Bosons at fillings 1/2, 2 and 20 of the lowest Landau level, with Yukawa repulsion and a contact force

Spinless bosons on the infinite plane are confined to the lowest Landau level, with ν particles per flux quantum. Lengths are in magnetic lengths. The pair potential is v(r) = 0.5 exp(−1.5r)/r, with transform v̂(k) = 0.5 × 2π/√(k² + 2.25). A contact force adds the pseudopotential V₀ = 1. We bound ε, the least interaction energy per particle less the uniform mean field, in this projected model.

Bounds are rounded outwards: lower ones and their terms down, and upper ones (the trial states' energies) up. Gaps and percentages come from the printed numbers.

The guiding centres Rⱼ have a structure factor s = ⟨|Σⱼ exp(ik·Rⱼ)|²⟩/N ≥ 0, averaged over angles and without the mean density's peak. Write x = k² and [f] = ∫s f exp(−x/2) dx. A particle has on average aₘ = 2ν − 2(−1)ᵐ + [Lₘ] ≥ 0 partners of relative angular momentum m, with Laguerre's Lₘ(x). The statistics make aₘ = 0 for odd m. With U = 1 + v̂/(4π), ε = ε₀ + [U]/2, where ε₀ = −½∫U exp(−x/2) dx = −1.12896, rounded down. Since s ≥ 0, any W ≤ U has [W] ≤ [U]. A certificate is a W whose moment the constraints bound from below. Interval arithmetic proves each inequality for all x > 0.

ν = 1/2.
W = 1.12L₀ + 0.01L₁ = 1.13 − 0.01x ≤ U

x | 0.5 | 1 | 2 | 4 | 7 | 10 | 15
U | 1.151 | 1.139 | 1.121 | 1.100 | 1.082 | 1.071 | 1.060
W | 1.125 | 1.120 | 1.110 | 1.090 | 1.060 | 1.030 | 0.980

So [W] = 2.22 − 2.26ν + 1.12a₀, and ε ≥ −1.12896 + 0.54500 = −0.58396.

ν = 2.
W = −0.194L₁ + 0.025L₃ = −0.169 + 0.119x + 0.075x²/2 − 0.025x³/6 ≤ U

x | 0.5 | 1 | 2 | 4 | 7.4 | 10 | 15
U | 1.151 | 1.139 | 1.121 | 1.100 | 1.080 | 1.071 | 1.060
W | −0.101 | −0.017 | 0.186 | 0.640 | 1.077 | 0.604 | −4.009

So [W] = 0.338 + 0.338ν, and ε ≥ −1.129 + 0.507 = −0.622.

ν = 20. Use the same certificate.

So [W] = 0.338 + 0.338ν, and ε ≥ −1.129 + 3.549 = 2.420.

From above, a condensate with one vortex in each cell of area 2π has ε = νΣU(G²) exp(−G²/2), over nonzero reciprocal vectors. The triangular lattice's first shells, of six each, have G² = 4π/√3 times 1, 3 and 4, where U = 1.081, 1.051 and 1.045. The table sums all shells, unrounded. Laughlin's 1/p state has aₘ = 0 for m < p, so its energy is at most the largest that the constraints then allow.

State | ν = 1/2 | ν = 2 | ν = 20
triangular vortex lattice | 0.0863 | 0.35 | 3.46
square vortex lattice | 0.0979 | 0.40 | 3.92
Laughlin fluid | −0.5708 (1/2) | – | –
domains of Laughlin's 1/2 and a vortex lattice | – | 0.58 (lattice at ν = 9/4) | –

Optimized lower bounds follow, first from the pair constraints up to a given m, and last with one group of them left out.

Constraints | ν = 1/2 | ν = 2 | ν = 20 | Time
s ≥ 0 alone | −1.1290 | −1.13 | −1.13 | –
m ≤ 1 | −0.5790 | −1.13 | −1.13 | 0.02 s
m ≤ 3 | −0.5790 | −0.63 | 2.43 | 0.02 s
m ≤ 5 | −0.5784 | −0.59 | 2.51 | 0.03 s
m ≤ 7 | −0.5783 | −0.59 | 2.51 | 0.03 s
m ≤ 11 | −0.5782 | −0.58 | 2.52 | 0.05 s
m ≤ 15 | −0.5782 | −0.58 | 2.52 | 0.06 s
m ≤ 19 | −0.5782 | −0.58 | 2.52 | 0.08 s
m ≤ 19 without the statistics' zeros | −0.5789 | −1.13 | −1.13 | –
m ≤ 19 without aₘ ≥ 0 | −0.8702 | −0.62 | 2.49 | –

With gaps relative to |ε₀|:
At ν = 1/2, −0.5782 ≤ ε ≤ −0.5708 (0.66%).
At ν = 2, −0.58 ≤ ε ≤ 0.35 (82%).
At ν = 20, 2.52 ≤ ε ≤ 3.46 (83%).

The first amplitudes at the relaxations' optima are uncertified, and 0 means under 0.0005.

m | 0 | 2 | 4 | 6
pseudopotential Vₘ | 1.14 | 0.00445 | 0.000649 | 0.000149
ν = 1/2: aₘ with pair constraints | 0 | 1.58 | 5.18 | 0
ν = 2: aₘ with pair constraints | 3.03 | 13.55 | 0 | 12.36
in the best trial state | 4.64 | 12.26 | 0 | 17.14
ν = 20: aₘ with pair constraints | 44.77 | 123.97 | 0 | 165.88
in the best trial state | 46.38 | 122.63 | 0 | 171.42